Contact forces on a line: energy bounds for ABCD with masses 1 : 4 : 1 : 1

Particles on a continuous line, at zero total momentum, have H = Σpᵢ²/2mᵢ − Σgᵢⱼ δ(xᵢ − xⱼ), with ħ = 1, masses m_A = 1, m_B = 4, m_C = 1 and m_D = 1, and couplings g_AB = 2, g_AC = 2, g_AD = 1, g_BC = 3, g_BD = 2 and g_CD = 1. Bound the bottom E of the spectrum of ABCD, and test its stability.

Bounds given as decimals are rounded outwards (lower ones down, upper ones up), and decimal values of ε down. Percentages come from the printed numbers.

Pairs. If the kinetic energy is shared out as Σaᵢⱼpᵢⱼ², with pᵢⱼ conjugate to xᵢ − xⱼ, each attractive pair contributes at least −g²/4a. With μ the reduced mass, the naive a = 1/(6μ) drops the pairs' overall motion, and Hall and Post's a = (mᵢ + mⱼ)/(2μΣm) does not. Their optimized version also mixes spectators' momenta into each pᵢⱼ (particles are numbered alphabetically). Percentages are gaps to the best upper bound, relative to its size.
The attractive pairs AB, AC, AD, BC, BD and CD get a = (5/24, 1/3, 1/3, 5/24, 5/24, 1/3) and E ≥ −24/5 − 3 − 3/4 − 54/5 − 24/5 − 3/4 = −249/10 (104%), or a = (25/56, 2/7, 2/7, 25/56, 25/56, 2/7) and E ≥ −56/25 − 7/2 − 7/8 − 126/25 − 56/25 − 7/8 ≥ −14.77 (21%). With p₁₂ = (p₁ − p₂)/2 − (7/24)(p₃ + p₄), p₁₃ = (p₁ − p₃)/2 − (3/32)p₂ − (1/16)p₄, p₁₄ = (p₁ − p₄)/2 + (1/21)p₂ + (1/14)p₃, p₂₃ = (p₂ − p₃)/2 + (2/9)p₁ + (5/18)p₄, p₂₄ = (p₂ − p₄)/2 + (9/28)p₁ + (5/14)p₃ and p₃₄ = (p₃ − p₄)/2 + (5/38)(p₁ + p₂), the shares can be a = (0.3682, 0.4299, 0.2613, 0.4988, 0.4158, 0.2251), rounded down, and E ≥ −14.03 (15%).

Orderings. Cut space into the orderings of the particles, and split each contact's g into shares y and y′ for the two orderings that meet there. In one ordering, give the particles numbers u that step up by y from left to right. Completing the squares |∂ᵢΨ + 2mᵢuᵢΨ|², with Σmu shifted to 0, absorbs those shares and leaves the energy ε = −2[Σmu² − (Σmu)²/Σm], so E ≥ min ε. One choice is y = g/2. Another is Barta's, 2mᵢuᵢ = −∂ᵢ ln ψ for ψ = exp(−Σκᵢⱼ|xᵢ − xⱼ|) with κ = μg, and then ε is ψ's local energy. Mirror images are counted together.
Here κ = 8/5 (AB), 1 (AC), 1/2 (AD), 12/5 (BC), 8/5 (BD) and 1/2 (CD).
ordering | ε for y = g/2 | 2mu from ψ | its ε
ABCD | −89/7 | −31/10, −12/5, 29/10, 13/5 | −13.11
ABDC | −55/7 | −31/10, −12/5, 8/5, 39/10 | −14.41
ACBD | −115/7 | −31/10, −19/10, 12/5, 13/5 | −10.71
ACDB | −83/7 | −31/10, −19/10, −3/5, 28/5 | −10.71
ADBC | −75/7 | −31/10, −8/5, 4/5, 39/10 | −13.77
ADCB | −103/7 | −31/10, −8/5, −9/10, 28/5 | −10.41
BACD | −97/7 | −28/5, 1/10, 29/10, 13/5 | −11.51
BADC | −61/7 | −28/5, 1/10, 8/5, 39/10 | −12.81
BCAD | −21 | −28/5, 9/10, 21/10, 13/5 | −9.91
BDAC | −83/7 | −28/5, 3/5, 11/10, 39/10 | −12.31
CABD | −76/7 | −39/10, −11/10, 12/5, 13/5 | −12.31
CBAD | −75/7 | −39/10, −4/5, 21/10, 13/5 | −13.27
Halving is limited by BCAD, where u = (0, 3/2, 5/2, 3) and E ≥ −2[35/2 − 7²/7] = −21 (72%). Barta's choice is limited by ABDC, and gives E ≥ −14.41 (18%).

Best shares. Maximizing min ε, with y + y′ ≥ g at each contact, is a convex problem, whose solution is rounded here. The last column compares its multipliers with the orderings' probabilities in the best one-term trial state, each rounded so that they add up to 1.
ordering | y | ε | probability
ABCD | 1.178, 1.638, −0.005 | −12.23 | 0.123 / 0.121
ABDC | 1.144, 1.055, 1.005 | −12.23 | 0.092 / 0.086
ACBD | 0.66, 1.362, 0.992 | −12.23 | 0.122 / 0.128
ACDB | 0.721, 0.711, 1.008 | −12.23 | 0.055 / 0.059
ADBC | 0.674, 0.945, 1.649 | −12.23 | 0.102 / 0.096
ADCB | 0.756, 0.289, 1.351 | −12.22 | 0.059 / 0.063
BACD | 0.822, 1.338, −0.043 | −12.22 | 0.062 / 0.064
BADC | 0.856, 0.661, 1.043 | −12.23 | 0.047 / 0.046
BCAD | 1.296, 0.662, 0.244 | −12.22 | 0.068 / 0.073
BDAC | 0.996, 0.339, 1.279 | −12.23 | 0.049 / 0.049
CABD | 1.34, 0.886, 1.004 | −12.23 | 0.106 / 0.104
CBAD | 1.704, 1.114, 0.326 | −12.23 | 0.115 / 0.111
So E ≥ −12.23, and with six decimals in y, E ≥ −12.224 (0.19%, 0.1 s).

Upper bounds. The state exp(−Σ c × gap between neighbours) is continuous if each rate c depends only on the two groups that the gap separates, and an ordering then has weight Π1/c, as does its mirror image.
Barta's ψ has c = 31/10 (A|BCD), 28/5 (B|ACD), 39/10 (C|ABD), 13/5 (D|ABC), 11/2 (AB|CD), 5 (AC|BD) and 47/10 (AD|BC), and the weighted mean of its unrounded ε gives E ≤ −12.16. Rates (3.1, 5.8, 3.8, 2.7, 5.4, 5.1, 4.8) give −12.188, and a sum of six such terms gives −12.201 (2.8 s).

Result. The same method bounds the fragments, whose energies are the break-up thresholds. For the whole cluster, −12.224 ≤ E ≤ −12.201. The thresholds obey E(ABC) ≥ −7.980, E(BCD) ≥ −6.415, E(ABD) ≥ −4.230 and E(BC) + E(AD) ≥ −3.850, and the rest are no lower than the last, so ABCD is stable by at least 4.2.